The form factor and kinetic energy of a quark pair in the Cornell potential, for l = 1

One particle moves in the 3D continuum with H = −½∇² + V, where V = −2/r + r. Its lowest state with angular momentum l = 1 is ψ, with energy E₀. Enclose the form factor F = ⟨sin(qr)/(qr)⟩ at q = 1 and the kinetic energy ⟨T⟩, using trial functions that are r exp(−κr) times a polynomial of n terms. Bounds are rounded outwards. Widths are taken from the printed bounds; other table entries, intermediate steps and diagnostics use unrounded values.

The bound τ is rounded up, except where it multiplies another number. The table's energies E and the margin after “within” are rounded up too.

As r is convex in 1/r, it lies above its tangent at r = 5/3, 10/3 − 25/(9r). So V ≥ 10/3 − 43/(9r), and the second l = 1 level is at least β = 10/3 − (43/9)²/18 = 3011/1458 ≈ 2.065.

Take the radial trial function φ = g = r exp(−5r/3). Averages over the density g²r² are [rᵏ] = (k + 4)!/(24×(10/3)ᵏ). Hφ = hg, with h = 4/(3r) − 25/18 + r. So E = [h] = 10/9 − 25/18 + 3/2 = 11/9 ≈ 1.2222, and [h²] = 400/243 − 250/81 + 1489/324 − 25/6 + 27/10 = 8207/4860 ≈ 1.68868, which before rounding leaves the variance σ² ≈ 0.19486. By Temple and Eckart, φ's angle to ψ has tan θ ≤ τ = σ/(β − E) = 0.44142/0.84294 ≈ 0.5237.

Expanding ⟨ψ|A|φ⟩ about either state shows that their means differ by at most τ(Δ + Δ_ψ), where Δ and Δ_ψ are the standard deviations of A in φ and ψ. For A = sin(r)/(r), φ has ⟨A⟩ ≈ 0.6447 and ⟨A²⟩ = 18775/39304, so Δ = 0.2492. The gap limits ψ's spread: Aψ's excited part has the energy ½⟨A′²⟩, so Δ_ψ² ≤ ⟨A′²⟩/(2(β − E)) ≤ 0.3851², as |A′| ≤ 1/2. So ⟨A⟩ ≤ 0.6447 + 0.5237×(0.2492 + 0.3851) ≈ 0.9769, and likewise ⟨A⟩ ≥ 0.312.

Take A = T. For l = 1, the kinetic energy T obeys T/2 − 2/r ≥ −1, so T ≤ 2(H + 1). The error δ = φ − ψ cos θ has ‖δ‖² ≤ τ²/(1 + τ²) = 0.2153 and, by Temple, ⟨δ|H − E₀|δ⟩ = E − E₀ ≤ σ²/(β − E) = 0.2312. So ⟨δ|T|δ⟩ ≤ 2(0.231 + 0.215×2.222) ≈ 1.42. In φ, ⟨A⟩ = 25/18 ≈ 1.389, and since √⟨A⟩ is a norm, cos θ √⟨A⟩ in ψ is within 1.20 of 1.179. That gives [0.00, 7.16].

Each row takes the round κ with the least τ, in a range set by a numerical estimate of ⟨r⟩, with round coefficients up to n = 2 and Ritz vectors beyond, all evaluated in exact rationals. The times leave out the search:
n | κ | ms | E | σ | τ | F in φ | in ψ | ⟨T⟩ in φ | in ψ
1 | 5/3 | 0.3 | 1.22223 | 0.441 | 0.524 | 0.6447 | [0.312, 0.977] | 1.389 | [0.00, 7.16]
2 | 7/3 | 0.4 | 1.17308 | 0.157 | 0.177 | 0.6930 | [0.590, 0.796] | 1.549 | [0.66, 2.90]
3 | 8/3 | 1 | 1.16952 | 0.116 | 0.131 | 0.6951 | [0.620, 0.770] | 1.540 | [0.84, 2.48]
4 | 7/3 | 1 | 1.16742 | 0.0297 | 0.0332 | 0.6992 | [0.680, 0.719] | 1.551 | [1.35, 1.77]
6 | 5/2 | 2 | 1.16723 | 0.00467 | 0.00520 | 0.6999 | [0.6969, 0.7029] | 1.552 | [1.520, 1.585]
8 | 11/3 | 3 | 1.16723 | 0.000422 | 0.000470 | 0.69989 | [0.69962, 0.70016] | 1.5525 | [1.5495, 1.5554]
12 | 11/3 | 7 | 1.16723 | 7.16×10⁻⁶ | 7.97×10⁻⁶ | 0.6998895 | [0.6998850, 0.6998941] | 1.552477 | [1.552428, 1.552527]

The last intervals are 0.0013% and 0.0064% of their middles wide. Finite differences (uncertified) give F = 0.6999 and ⟨T⟩ = 1.552, and the rest of the spectrum from 2.74, so β keeps 57% of the gap. The worked φ's true tan θ is 0.16, against 0.53. For F, the true Δ_ψ is 0.193, against the last row's bound of 0.374.